A ground-state bootstrap for a spin-½ chain of period two with XXZ, YY and X terms

Each cell n ∈ ℤ has two spins ½, with Pauli matrices (Xₙ, Yₙ, Zₙ) and (X′ₙ, Y′ₙ, Z′ₙ), and

H = Σₙ [−X′ₙXₙ₊₁Z′ₙ₊₁ − 0.75 YₙY′ₙ + 0.5 X′ₙ − 0.5 Xₙ].

Without a trial state, bound ⟨YₙY′ₙ⟩ and the energy per cell, e, in every translation-invariant ground state.

Bounds are rounded outwards (lower ones down, upper ones up). Widths and percentages come from the printed bounds.

A ground state is stationary and no local operator A can lower its energy, so ⟨[H, A]⟩ = 0 and ⟨A†[H, A]⟩ ≥ 0. For example,

[H, Xₙ] = 2i(0.75ZₙY′ₙ),
[H, Zₙ] = 2i(0.5Yₙ − 0.75XₙY′ₙ + X′ₙ₋₁YₙZ′ₙ),
[H, X′ₙ] = 2i(0.75YₙZ′ₙ − X′ₙ₋₁XₙY′ₙ),
[H, Z′ₙ] = 2i(−0.5Y′ₙ − 0.75YₙX′ₙ + Y′ₙXₙ₊₁Z′ₙ₊₁).

A semidefinite program over locally translation-invariant density matrices on four spins (ordered 1, 1′, 2, …) gives only ⟨YₙY′ₙ⟩ ≥ −1. Each line adds one equation, or the real part of one inequality, rescaled and with its strings translated to the origin. It was picked for its gain and brevity, from up to 12 violated ones tried at that step. Its value at the previous optimum and the program's new bound follow. Any last steps that gained almost nothing are left out.
- A = X₁: ⟨Y₁Y′₁⟩ ≥ 0 (was −1.00), and now ⟨YₙY′ₙ⟩ ≥ −0.001.

Starting afresh from ⟨YₙY′ₙ⟩ ≤ 1:
- A = 2Y₁ + iZ₁: ⟨10X₁ + 3Y₁Y′₁ − 16X′₁Z′₂ + 20X′₁X₂Z′₂⟩ ≥ 8 (was 3.00), and now ⟨YₙY′ₙ⟩ ≤ 0.988.
- A = Z₁Y′₁: ⟨3X₁ − 2Y₁Y′₁ − 2Z₁Z′₁ + 4Z₁Z′₁X₂Z′₂⟩ = 0 (was −5.52), and now ⟨YₙY′ₙ⟩ ≤ 0.982.
- A = Z₁Y′₁Z₂X′₂: ⟨3X₁Z₂X′₂ − 2Y₁Y′₁Z₂X′₂ − 2Z₁Y′₁Y₂X′₂ + 4Z₁Z′₁Y₂Y′₂ − 2Z₁Z′₁Z₂X′₂⟩ = 0 (was −2.64), and now ⟨YₙY′ₙ⟩ ≤ 0.977.
- A = Y₁Z′₁: ⟨3X′₁ + 2Y₁Y′₁ + 2Z₁Z′₁ + 4X′₁Z₂ − 4Y₁Y′₁X₂Z′₂⟩ = 0 (was 4.22), and now ⟨YₙY′ₙ⟩ ≤ 0.953.

Starting afresh from e ≤ 1.818:
- A = Y₁ + 3iZ₁: ⟨20X₁ + 27Y₁Y′₁ − 24X′₁Z′₂ + 40X′₁X₂Z′₂⟩ ≥ 12 (was −76.92), and now e ≤ 0.485.
- A = Y′₁ − 3iZ′₁: ⟨20X′₁ − 24X₁Z′₁ − 27Y₁Y′₁ − 44X′₁X₂Z′₂⟩ ≤ −12 (was 31.09), and now e ≤ 0.462.
- A = Y′₁: ⟨Z′₁ + 2X′₁X₂X′₂ − 2Z′₁X₂Z′₂⟩ = 0 (was −1.65), and now e ≤ 0.416.

The state may be averaged over complex conjugation and over the Pauli strings that commute with H, which settles many equations. With the remaining ones that fit the window (for single strings A within it), and the inequalities of all A on k adjacent spins, the bounds are as follows. Widths are those of e, relative to the estimate |e| ≈ 1.69566 from the trial state below.

spins | k | equations | ⟨YₙY′ₙ⟩ | e | width / |e| | time
4 | 1 | 26 | −0.001 to 0.925 | −1.818 to 0.188 | 118% | 0.2 s
5 | 2 | 66 | 0.474 to 0.813 | −1.7640 to −0.995 | 45% | 2 s

A matrix-product state of bond dimension 32 has ⟨YₙY′ₙ⟩ = 0.5637 and proves e ≤ −1.69566. On five spins:

conditions | ⟨YₙY′ₙ⟩
equations only | −0.917 to 0.917
equations, k = 1 | −0.001 to 0.903
equations, k = 2 | 0.474 to 0.813
e ≤ −1.69566 only | 0.125 to 0.731
equations, k = 2, e ≤ −1.69566 | 0.474 to 0.582

The interval from commutators, of width 0.339, is 1.8 times narrower than the one from the trial energy, of width 0.606. On five spins positivity alone gives e ≥ −1.7920, and commutators raise that to −1.7640, closing about 29% of its gap to −1.69566. Without a trial state, the best bounds are 0.474 ≤ ⟨YₙY′ₙ⟩ ≤ 0.813 and −1.7640 ≤ e ≤ −0.995. They come from the first table's row for five spins. The programs' certificates are not printed.